A one-dimensional mixture of three Bose gases with contact repulsion

Spinless particles fill an infinite line, with ħ = 1, total density 1 and pair potentials λc δ(x − x′). We bound the ground-state energy per particle, E, at λ = 0.02, 0.2, 1 and 2.

Species | Density | Mass | c with A | c with B | c with C
A (boson) | 0.3 | 1 | 4 | 4 | 3
B (boson) | 0.4 | 1 | 4 | 6 | 2
C (boson) | 0.3 | 1 | 3 | 2 | 8

Bounds on E and e(γ) are rounded outwards (lower ones down, upper ones up). Gaps come from the printed numbers.

A Lieb–Liniger gas of density n, inverse mass μ and coupling g has the energy density μn³e(γ)/2, with γ = g/(μn). Here e rises from γ at weak coupling to π²/3, and is enclosed from its integral equation, at the unrounded γ. The lowest state of any symmetry is bosonic, so this is a lower bound for any set of species that share μ and g. Split H into such pieces, where the μ's of those that hold a species add to at most its 1/mass, and the g's of those that hold a pair to at most its λc. The pieces' energies add to a lower bound.

λ | Piece | n | μ | g | γ | e(γ) ≥ | Energy
0.02 | ABC | 1 | 0.4 | 0.04 | 0.100 | 0.08722 | 0.017444
0.02 | AB | 0.7 | 0.39 | 0.04 | 0.147 | 0.1241 | 0.008300
0.02 | B | 0.4 | 0.21 | 0.04 | 0.476 | 0.3512 | 0.002360
0.02 | C | 0.3 | 0.6 | 0.12 | 0.667 | 0.4640 | 0.003758
So E ≥ 0.03186. Unused coupling: AC 0.02.
0.2 | ABC | 1 | 0.48 | 0.4 | 0.833 | 0.5547 | 0.1331
0.2 | AB | 0.7 | 0.38 | 0.4 | 1.50 | 0.8637 | 0.0563
0.2 | B | 0.4 | 0.14 | 0.4 | 7.14 | 2.058 | 0.0092
0.2 | C | 0.3 | 0.52 | 1.2 | 7.69 | 2.116 | 0.0149
So E ≥ 0.213. Unused coupling: AC 0.2.
1 | ABC | 1 | 0.65 | 2 | 3.08 | 1.372 | 0.4459
1 | AB | 0.7 | 0.346 | 2 | 8.26 | 2.170 | 0.1288
1 | B | 0.4 | 0.004 | 2 | 1250 | 3.279 | 0.0004
1 | C | 0.3 | 0.35 | 6 | 57.1 | 3.071 | 0.0145
So E ≥ 0.589. Unused coupling: AC 1.
2 | ABC | 1 | 0.81 | 4 | 4.94 | 1.758 | 0.7120
2 | AB | 0.7 | 0.19 | 4 | 30.1 | 2.894 | 0.0943
2 | C | 0.3 | 0.19 | 12 | 211 | 3.228 | 0.0083
So E ≥ 0.814. Unused coupling: AC 2, BB 4.

From above, a group of species shares one Lieb–Liniger wavefunction, with μ averaged over its particles and g over its pairs. Groups that overlap are independent, and add the mean field λc n n′ for each two of their species. Separate domains divide the line; n is then the density inside one, and its energy is weighted by its share.

λ | Group | Domain (share) | n | μ | g | γ | e(γ) ≤ | Energy
0.02 | AB | 1 (1) | 0.7 | 1 | 114/1225 | 0.133 | 0.11352 | 0.019469
0.02 | C | 1 (1) | 0.3 | 1 | 0.16 | 0.533 | 0.38627 | 0.005215
Mean field adds 0.010200, so E ≤ 0.03489.
0.2 | A | 1 (0.3) | 1 | 1 | 0.8 | 0.800 | 0.5372 | 0.0806
0.2 | B | 2 (0.7) | 4/7 | 1 | 1.2 | 2.10 | 1.085 | 0.0709
0.2 | C | 2 (0.7) | 3/7 | 1 | 1.6 | 3.73 | 1.528 | 0.0421
Mean field adds 0.0686, so E ≤ 0.263.
1 | ABC | 1 (1) | 1 | 1 | 4.02 | 4.02 | 1.589 | 0.7945
So E ≤ 0.795.
2 | ABC | 1 (1) | 1 | 1 | 8.04 | 8.04 | 2.151 | 1.0755
So E ≤ 1.076.

Method | λ = 0.02 | λ = 0.2 | λ = 1 | λ = 2
E ≥, pieces of one species (0.03 s per λ) | 0.01564 | 0.084 | 0.154 | 0.172
E ≥, pieces of up to two species (0.06 s) | 0.02842 | 0.179 | 0.433 | 0.548
E ≥, pieces of up to three species (0.08 s) | 0.03186 | 0.213 | 0.589 | 0.814
E ≤, all independent | 0.03545 | 0.283 | 1.145 | 2.153
E ≤, one group | 0.03558 | 0.270 | 0.795 | 1.076
E ≤, all apart | 0.05060 | 0.358 | 0.936 | 1.196
E ≤, best grouping | 0.03489 | 0.263 | 0.795 | 1.076
best gap/upper bound | 8.7% | 19% | 26% | 24%